A lower bound from overlapping impurity models for an acyclic C₁₀H₁₂ non-Kekulé diradical in the Hubbard model

The molecule is C₁₀H₁₂, with the SMILES [CH2]C([CH2])=CC(=C)C=CC=C. Its 10 carbons, numbered in that order, have one π orbital each, and the nine bonds are 1–2–3, 4–5–6, 7–8–9–10, 2–4 and 5–7. The Hamiltonian is H = −t Σ hᵢⱼ + U Σ nᵢ↑nᵢ↓, where hᵢⱼ = Σσ (c†ᵢσ cⱼσ + h.c.) hops along a bond. Here t = 1 and U = 2, so energies are in units of t.

We bound E₀, the lowest energy of this finite lattice model with 10 π electrons, by writing H as small impurity models plus free electrons.

Bounds are rounded outwards (lower ones down, upper ones up). Gaps and their percentages come from the printed numbers.

The Hückel levels are ±2.070, ±1.669, ±1.297, ±0.499 and 0 (twice), so 10 free electrons leave an open shell, with two in the two orbitals at 0. The best determinant found, with Sᶻ = 1, gives −6.823 and a Lanczos vector of spin 1 over 63,504 determinants gives E₀ ≤ −7.366. The difference, 0.543, serves as the correlation energy.

Let P be the spin-summed density matrix of free electrons at a temperature τ. For τ = 0.5, the best of seven tried for single atoms, the chemical potential is 0.00 and the occupations, each rounded from its full value, are 1.97, 1.93, 1.86, 1.46, 1.00 (×2), 0.54, 0.14, 0.07 and 0.03. In P, atom i is tied to just one other orbital, its bath fᵢ ∝ Σ Pᵢⱼcⱼ over j ≠ i. Since 2n↑n↓ = (n − 1)² + (n − 1), we take from H, for each atom, the two-orbital piece (nᵢ − 1)² − vΣσ(c†ᵢσfᵢσ + h.c.), with fᵢ normalized. What remains has no interaction, and the lowest energies of all the parts add up to a lower bound, although the fᵢ overlap. A piece's lowest energy is 0.5 − √(0.25 + 4v²). Below, fᵢ is row i of 100P, rounded and without its smallest entries, for the first of the equivalent atoms; v is tuned; and the slack is the piece's mean in the symmetry-averaged trial state less its bound.

atoms | fᵢ ∝ | v | energy ≥ | slack
1, 3 | 56c₂ − 8c₅ | 0.22 | −0.1661 | 0.107
2 | 56c₁ + 56c₃ + 48c₄ − 8c₆ − 6c₇ | 1.08 | −1.7172 | 0.073
4 | 50c₅ + 48c₂ − 8c₈ | 0.3 | −0.2811 | 0.140
5 | 57c₆ + 50c₄ + 47c₇ − 8c₁ − 8c₃ − 7c₉ | 0.85 | −1.2721 | 0.074
6 | 57c₅ − 10c₈ − 8c₂ + 3c₁₀ | 0.2 | −0.1404 | 0.102
7 | 58c₈ + 47c₅ − 12c₁₀ − 6c₂ | 0.38 | −0.4098 | 0.076
8 | 58c₇ + 53c₉ − 10c₆ − 8c₄ | 0.52 | −0.6540 | 0.075
9 | 65c₁₀ + 53c₈ − 7c₅ | 0.53 | −0.6721 | 0.050
10 | 65c₉ − 12c₇ + 3c₆ | 0.39 | −0.4265 | 0.043

The 10 pieces add up to at least −5.9054. H's one-body matrix less theirs has eigenvalues e = ±0.7488, ±0.3786, ±0.1017, ±0.0030 and 0 (twice), and the remainder is Σ e(n − 1) over those orbitals. With 10 electrons Σ e(n − 1) is at least −2.465, so E₀ ≥ −2.465 − 5.9054 = −8.3704. The 10 pieces' slacks add up to 0.847, which is 84% of the 1.0044 between this and the upper bound.

With P unrounded, τ sets how far the baths reach. A piece can also be a bond with its baths (orthogonalized to it and each other), any one-body terms and tuned shares of U. Each bound is found and verified in about 0.1 s for atoms and 0.6 s for bonds, and gaps are shares of the correlation energy.

τ | neighbours' share of Σ Pᵢⱼ², i ≠ j | E₀ ≥ from 10 atoms | gap | E₀ ≥ from 9 bonds | gap
0.1 | 90% | −8.529 | 214% | −7.679 | 58%
0.2 | 93% | −8.448 | 199% | −7.675 | 57%
0.3 | 95% | −8.370 | 185% | −7.672 | 56%
0.5 | 98% | −8.358 | 183% | −7.636 | 50%
0.7 | 99% | −8.418 | 194% | −7.610 | 45%
1 | 99.6% | −8.497 | 208% | −7.619 | 47%
2 | >99.9% | −8.600 | 227% | −7.676 | 57%

At τ = 0.7, the 10 connected triples with their baths (up to six orbitals, 19 s) give E₀ ≥ −7.480, a gap of 21%. Without baths, the bounds and gaps are −11.070 (682%) for atoms, −9.780 (445%) for bonds, −8.506 (210%) for triples and −7.751 (71%) for connected sets of four. At best, −7.480 ≤ E₀ ≤ −7.366. At other U, the best of those temperatures give:

U | best determinant | E₀ ≤ | τ | E₀ ≥ from atoms | gap | τ | E₀ ≥ from bonds | gap
0.5 | −9.9560 | −9.9981 | 0.1 | −10.2352 | 563% | 0.1 | −10.0536 | 132%
1 | −8.860 | −9.024 | 0.2 | −9.524 | 305% | 0.1 | −9.154 | 79%
4 | −4.184 | −5.071 | 1 | −6.470 | 158% | 1 | −5.413 | 39%
8 | −2.210 | −2.913 | 2 | −4.104 | 169% | 2 | −3.198 | 41%